Certifying the spin gap of an acyclic C₁₁H₁₃ radical in the Pariser–Parr–Pople model

The molecule is C₁₁H₁₃, with the SMILES [CH2]C(=C)C(=C)C(=C)C(=C)C=C. Its 11 carbons, numbered in that order, have one π orbital each, and the 10 bonds are 1–2–3, 4–5, 6–7, 8–9, 10–11, 2–4, 4–6, 6–8 and 8–10. The Hamiltonian is H = −t Σ hᵢⱼ + U Σ nᵢ↑nᵢ↓ + Σ Vᵢⱼ(nᵢ − 1)(nⱼ − 1), where hᵢⱼ = Σσ (c†ᵢσ cⱼσ + h.c.) hops along a bond. Here t = 2.4 eV and U = 8 eV. The geometry is idealized as flat, with bonds of 1.4 Å and 120° angles; 1–2–4–5, 2–4–6–8, 4–6–8–10 and 6–8–10–11 are trans. The last sum has each pair of atoms once. At r Å apart, Vᵢⱼ is the screened form U/(2√(1 + 0.6117r²)) rounded to 0.01 eV, which at the shortest distances gives 2.70 eV at 1.40 Å, 1.87 eV at 2.42 Å and 1.66 eV at 2.80 Å.

For 11 π electrons in this finite lattice model, E(S) is the lowest energy with total spin S. Which spin lies lowest, and by how much?

Bounds are rounded outwards (lower ones down, upper ones up). Gaps and percentages come from the rounded numbers.

The Hückel levels are ±5.356, ±4.186, ±2.730, ±1.633, ±1.127 and 0 eV, so 11 free electrons leave an open shell, with one in the orbital at 0 eV. That level is spanned by |1⟩ − |3⟩. Atoms 1, 3, 4, 7, 8 and 11 form one sublattice, against five in the other, so Ovchinnikov's rule suggests S = 1/2. The table has the first four of the six possible spins.

S | multiplets | free electrons | E(S) ≤ (Lanczos vector)
1/2 | 104,544 | −30.06 | −18.831
3/2 | 81,675 | −27.81 | −17.393
5/2 | 24,200 | −24.54 | −15.486
7/2 | 2,904 | −19.08 | −12.153

The trial states suggest Δ = E(3/2) − E(1/2) ≈ 1.438 eV, but a positive lower bound on Δ needs a lower bound on E(3/2) above −18.831 eV. We minimize ⟨H⟩ over moments for which ⟨A†B⟩ is a positive semidefinite matrix, and verify the dual solution in interval arithmetic. The sector enters as ⟨A†Z⟩ = 0 for Z = Σnᵢ − 11 and the total Sᶻ − S and S⁺, which annihilate a multiplet's top state. Moments are averaged over particle–hole conjugation. Rung 0 draws A and B from 1, cᵢσ, nᵢ, nᵢ↑nᵢ↓, cᵢ↑cᵢ↓ and the spins Sᵢ, and each later rung adds a family, all together with adjoints, spin-rotated images and i ↔ j.

rung | added | moments | seconds | E(1/2) ≥ | E(3/2) ≥ | Δ ≥ | Δ ≤
0 | – | 462 and 462 | 0.4 | −30.064 | −27.811 | −8.980 | 12.671
1 | nᵢ↓cᵢ↑ on the 11 atoms | 627 and 627 | 0.7 | −20.798 | −19.538 | −0.707 | 3.405
2 | c†ᵢσ cⱼσ′ and cᵢσ cⱼσ′ on the 10 bonds | 1417 and 1417 | 5.4 | −19.751 | −18.494 | 0.337 | 2.358
3 | Sᶻᵢcⱼ↑ + S⁻ᵢcⱼ↓ on the 10 bonds | 1905 and 1905 | 9.8 | −19.189 | −17.986 | 0.845 | 1.796
4 | nᵢcⱼ↑ on the 10 bonds | 2662 and 2662 | 24 | −19.124 | −17.900 | 0.931 | 1.731
5 | c†ⱼ↓cᵢ↑cᵢ↓ on the 10 bonds | 3675 and 3675 | 45 | −19.068 | −17.806 | 1.025 | 1.675

Rung 2 is the first to prove Δ > 0, and the last bracket is 45% as wide as the expected gap. For the other spins, rung 1 without the condition on S⁺ gives E(S) ≥ −17.252 eV for all S ≥ 5/2. So the ground state is a doublet, as the sublattice count suggested, and these bounds put every other spin at least 1.025 eV higher. The differences of each rung's two lower bounds, 1.260, 1.257, 1.203, 1.224 and 1.262 eV from rung 1 on, are only estimates. At rung 3, a rotation-invariant mixture with only ⟨S²⟩ ≥ 15/4 has 906 moments and gives E(3/2) ≥ −19.239 eV, a loss of 1.253 eV. Keeping Sᶻ = 3/2 but dropping the condition on S⁺ gives −17.989 eV, a loss of 0.003 eV.

Some uncertified moments at rung 5, beside the trial states', are:

moment | S = 1/2, optimum | S = 1/2, trial | S = 3/2, optimum | S = 3/2, trial
⟨Sᶻ₁⟩ | 0.259 | 0.295 | 0.302 | 0.304
⟨Sᶻ₂⟩ | −0.060 | −0.078 | −0.063 | −0.076
⟨Sᶻ₃⟩ | 0.260 | 0.295 | 0.303 | 0.304
⟨Sᶻ₄⟩ | 0.021 | 0.025 | 0.050 | 0.043
⟨Sᶻ₅⟩ | −0.017 | −0.043 | 0.175 | 0.167
⟨Sᶻ₆⟩ | −0.004 | −0.008 | 0.028 | 0.032
⟨Sᶻ₇⟩ | 0.025 | 0.015 | 0.288 | 0.328
⟨Sᶻ₈⟩ | 0.003 | 0.003 | 0.040 | 0.038
⟨h₁₂⟩ | 1.179 | 1.188 | 1.142 | 1.169
⟨h₂₃⟩ | 1.179 | 1.191 | 1.140 | 1.169
⟨h₂₄⟩ | 0.715 | 0.661 | 0.783 | 0.706
⟨h₄₅⟩ | 1.462 | 1.520 | 1.147 | 1.189
⟨h₄₆⟩ | 0.760 | 0.704 | 0.945 | 0.937
⟨h₆₇⟩ | 1.439 | 1.505 | 1.003 | 0.942
⟨h₆₈⟩ | 0.750 | 0.692 | 0.948 | 0.960
⟨h₈₉⟩ | 1.445 | 1.497 | 1.033 | 1.028
electrons per orbital at −1.633 | 1.815 | 1.829 | 1.628 | 1.678
electrons per orbital at −1.127 | 1.731 | 1.778 | 1.204 | 1.182
electrons per orbital at 0.000 | 1.000 | 1.000 | 1.000 | 1.000
electrons per orbital at 1.127 | 0.269 | 0.222 | 0.795 | 0.818
electrons per orbital at 1.633 | 0.185 | 0.171 | 0.372 | 0.322

For the plain Hubbard model on the same graph, in units of t, the first rungs give these lower bounds on Δ.

model | E(1/2) ≤ | E(3/2) ≤ | difference | rung 1 | rung 2 | rung 3
Hubbard, U = 1t | −10.155 | −9.398 | 0.757 | 0.535 | 0.569 | 0.657
Hubbard, U = 2t | −8.270 | −7.657 | 0.613 | 0.131 | 0.224 | 0.417
Hubbard, U = 4t | −5.698 | −5.276 | 0.422 | −0.365 | −0.187 | 0.141